¹⁰B in Elliott's model with spin–orbit coupling: Casimir bounds

¹⁰B is modelled as three protons and three neutrons in the p shell, a finite basis of three oscillator orbitals, outside ⁴He. In MeV,
H = −0.2 Q·Q − Σl·s,
where Q = Σ √(16π/5) r²Y₂ is Elliott's quadrupole operator within the shell (oscillator length 1), and Σl·s is the spin–orbit coupling. Bound the ground-state energy E.

Bounds are rounded outwards (lower ones down, upper ones up). Gaps come from the printed numbers.

E is at least the sum of the terms' separate minima, which group theory bounds. Q·Q = 4C − 3L(L + 1) ≤ 4C, with the SU(3) Casimir C = λ² + μ² + λμ + 3λ + 3μ. The orbital symmetry is a Young diagram of 6 boxes, with at most four columns (for the four spin–isospin states). Its greatest C comes from giving its rows to orbitals (n_z, n_x, n_y) in an extreme order, with λ = Σ(n_z − n_x) and μ = Σ(n_x − n_y). For [4 2],
4·(1,0,0) + 2·(0,1,0) = (4, 2, 0), so (λ, μ) = (2, 2) and C = 24.
The five diagrams are:
diagram | quanta | (λ, μ) | C | −0.8 C
[4 2] | (4, 2, 0) | (2, 2) | 24 | −19.2
[4 1 1] | 4·(1,0,0) + (0,1,0) + (0,0,1) = (4, 1, 1) | (3, 0) | 18 | −14.4
[3 3] | 3·(1,0,0) + 3·(0,1,0) = (3, 3, 0) | (0, 3) | 18 | −14.4
[3 2 1] | 3·(1,0,0) + 2·(0,1,0) + (0,0,1) = (3, 2, 1) | (1, 1) | 9 | −7.2
[2 2 2] | 2·(1,0,0) + 2·(0,1,0) + 2·(0,0,1) = (2, 2, 2) | (0, 0) | 0 | 0

Next, l·s is 1/2 in p3/2 and −1 in p1/2. Filling in that order with protons and with neutrons, Σl·s ≤ 2·[3·(1/2)] = 3. Together, E ≥ −19.2 − 1·3 = −22.2 MeV.

The density-matrix conditions DQG (⟨O†O⟩ ≥ 0 for O quadratic in the nucleon operators) and T1, T2 (⟨O†O + OO†⟩ ≥ 0 for cubic O) treat the terms together. The caps Q·Q ≤ 96 and Σl·s ≤ 3 can be added to them. Gaps to the best upper bound are shares of the quadrupole energy's cap, 19.2 MeV, and the relaxations' means are uncertified.
method | bound | gap | ⟨Q·Q⟩ | ⟨Σl·s⟩ | time
separate minima | ≥ −22.20 | 13% | – | – | –
DQG | ≥ −25.53 | 30% | 124.40 | 0.64 | 30 ms
DQG, caps | ≥ −21.67 | 10% | 96.00 | 2.46 | 30 ms
DQG, T1, T2 | ≥ −20.51 | 4.3% | 94.22 | 1.66 | 80 ms
DQG, T1, T2, caps | ≥ −20.51 | 4.3% | 94.22 | 1.66 | 90 ms
Hartree–Fock | ≤ −14.95 | – | 69.31 | 1.09 | 80 ms
diagonalization | ≤ −19.69 | – | 93.66 | 0.96 | 10 ms

The DQG optimum exceeds Q·Q's cap by 28.4. Adding one cap alone raises its bound to −21.67 for Q·Q, and the other changes nothing to these digits. With T1 and T2, the caps add nothing to these digits. In the best trial state, the terms fall short of their caps by 0.2·(96 − 93.66) ≈ 0.47 MeV (Q·Q) and 1·(3 − 0.96) ≈ 2.04 MeV (Σl·s). In all, −20.51 ≤ E ≤ −19.69 MeV, with the lower bound from the row for DQG, T1 and T2, whose own certificate isn't printed. Any other diagram raises the separate minima by at least 4.8, and E is at most 2.51 above them, so the ground state has weight at least 1 − 2.51/4.8 ≥ 0.47 in [4 2].